Adding strictly correlated electrons to 7 sites of a face-centred cubic lattice

A finite lattice model has any number of electrons, at most two per site. With coordinates in units of 1/√2, the sites are A (1,0,0), B (0,1,0), C (2,1,0), D (1,2,0), E (2,0,1), F (1,1,1), G (2,2,1). The Coulomb pair energy 36/r is rounded to w = 36, 25, 21 at squared distances r² = 1, 2, 3. A pair on one site has w = 70. For 0 ≤ x ≤ 1 the mean occupations are ρ = A 1.75, B 0.95, C 0.75, D x, E 1.8, F 0.95, G x. A plan is a mixture of configurations (lists of occupied sites) with these means, and V(x) is the least mean repulsion of any plan.

The pair energies are
   A  B  C  D  E  F  G
A 70 36 36 25 36 36 21
B    70 25 36 21 36 21
C       70 36 36 36 36
D          70 21 36 36
E             70 36 25
F                70 36
G                   70

Lower bounds. For a potential u on the sites, let c be the least of repulsion minus summed u over the 2187 configurations. Averaging over a plan gives V(x) ≥ c + Σ u_i ρ_i(x), a line of slope u_D + u_G. Each u below is optimal at the stated x, and a configuration that attains c is in brackets.
1. At x = 0, u = (250, 175, 205, 153, 235, 216, 149) has c = 783 − 1566 = −783 (AABCEEF) and Σuρ = 1385.7 + 302x, so V ≥ 602.7 + 302x.
2. At x = 1, u = (296, 232, 277, 236, 281, 288, 221) has c = 1204 − 2408 = −1204 (AABCDEEFG) and Σuρ = 1725.55 + 457x, so V ≥ 521.55 + 457x.
3. Lines 1 and 2 cross at x ≈ 0.52, where u = (275, 211, 241, 200, 260, 252, 185) has c = 983 − 1974 = −991 (AABCDEEF) and Σuρ = 1569.85 + 385x, so V ≥ 578.85 + 385x.
4. Lines 1 and 3 cross at x ≈ 0.29, where u = (250, 186, 216, 175, 235, 227, 160) has c = 731 − 1547 = −816 (AABCDEE) and Σuρ = 1414.85 + 335x, so V ≥ 598.85 + 335x.
5. Lines 2 and 3 cross at x ≈ 0.80, where u = (275, 211, 256, 215, 260, 267, 200) has c = 983 − 2019 = −1036 (AABCDEEF) and Σuρ = 1595.35 + 415x, so V ≥ 559.35 + 415x.
6. Lines 1 and 4 cross at x ≈ 0.12, where u = (250, 186, 205, 164, 235, 216, 149) has c = 731 − 1525 = −794 (AABCDEE) and Σuρ = 1396.15 + 313x, so V ≥ 602.15 + 313x.

Upper bounds. At both ends, and wherever the highest line changes, a plan attains it:
x = 0: 0.25 AABEEF + 0.25 ABCEEF + 0.2 AABCEEF + 0.2 AABCEF + 0.05 AABCEE + 0.05 AACEEF costs 0.25·578 + 0.25·533 + 0.2·783 + 0.2·548 + 0.05·567 + 0.05·608 = 602.7.
Lines 1 and 6, x = 0.55/11 = 0.05: 0.25 AABCEEF + 0.25 ABCEEF + 0.2 AABCEF + 0.2 AABEEF + 0.05 AABCEEG + 0.05 AADEEF costs 0.25·783 + 0.25·533 + 0.2·548 + 0.2·578 + 0.05·716 + 0.05·556 = 617.8.
Lines 6 and 4, x = 3.3/22 = 0.15: 0.3 AABCEEF + 0.25 ABCEEF + 0.2 AABCEF + 0.1 AABEEFG + 0.05 AABDEEF + 0.05 AABDEEG + 0.05 AADEEF costs 0.3·783 + 0.25·533 + 0.2·548 + 0.1·727 + 0.05·742 + 0.05·675 + 0.05·556 = 649.1.
Lines 4 and 3, x = 20/50 = 0.4: 0.25 AABCEEF + 0.25 ABCDEEF + 0.2 AABCEFG + 0.15 AABEEFG + 0.05 AABDEEF + 0.05 AABDEEG + 0.05 AACDEEF costs 0.25·783 + 0.25·708 + 0.2·708 + 0.15·727 + 0.05·742 + 0.05·675 + 0.05·772 = 732.85.
Lines 3 and 5, x = 19.5/30 = 0.65: 0.25 AABDEEFG + 0.25 ABCDEEF + 0.2 AABCEFG + 0.15 AABCEEFG + 0.05 AABCDEEF + 0.05 AABCDEEG + 0.05 AACDEEF costs 0.25·927 + 0.25·708 + 0.2·708 + 0.15·968 + 0.05·983 + 0.05·916 + 0.05·772 = 829.1.
Lines 5 and 2, x = 37.8/42 = 0.9: 0.25 AABDEEFG + 0.25 ABCDEEFG + 0.2 AABCDEFG + 0.1 AABCDEEF + 0.1 AABCEEFG + 0.05 AABCDEEG + 0.05 AACDEEFG costs 0.25·927 + 0.25·908 + 0.2·923 + 0.1·983 + 0.1·968 + 0.05·916 + 0.05·972 = 932.85.
x = 1: 0.25 AABDEEFG + 0.25 ABCDEEFG + 0.2 AABCDEEFG + 0.2 AABCDEFG + 0.05 AABCDEEG + 0.05 AACDEEFG costs 0.25·927 + 0.25·908 + 0.2·1204 + 0.2·923 + 0.05·916 + 0.05·972 = 978.55.
Mixing neighbouring plans attains it in between, so V is exact throughout. Its greatest sag below its end-to-end chord is 20.19, and relative to that the largest gap was 97% with 2 lines, 28% with 3, 22% with 4 and 3.6% with 5.

At a kink two potentials are optimal, so their difference stops a combination of counts n from fluctuating:
x | slope | in every optimal plan
0.05 | 302 → 313 | n(BD) = 1
0.15 | 313 → 335 | n(CDFG) = 2
0.4 | 335 → 385 | n(ABCDEFG) = 7
0.65 | 385 → 415 | n(CDFG) = 3
0.9 | 415 → 457 | n(ABCDEFG) = 8
For any bias b between 335 and 385, V(x) − bx is least at x = 0.4. Of the slope's overall rise of 155, the kinks where the total number is sharp carry 50 at x = 0.4 (seven electrons) and 42 at x = 0.9 (eight electrons).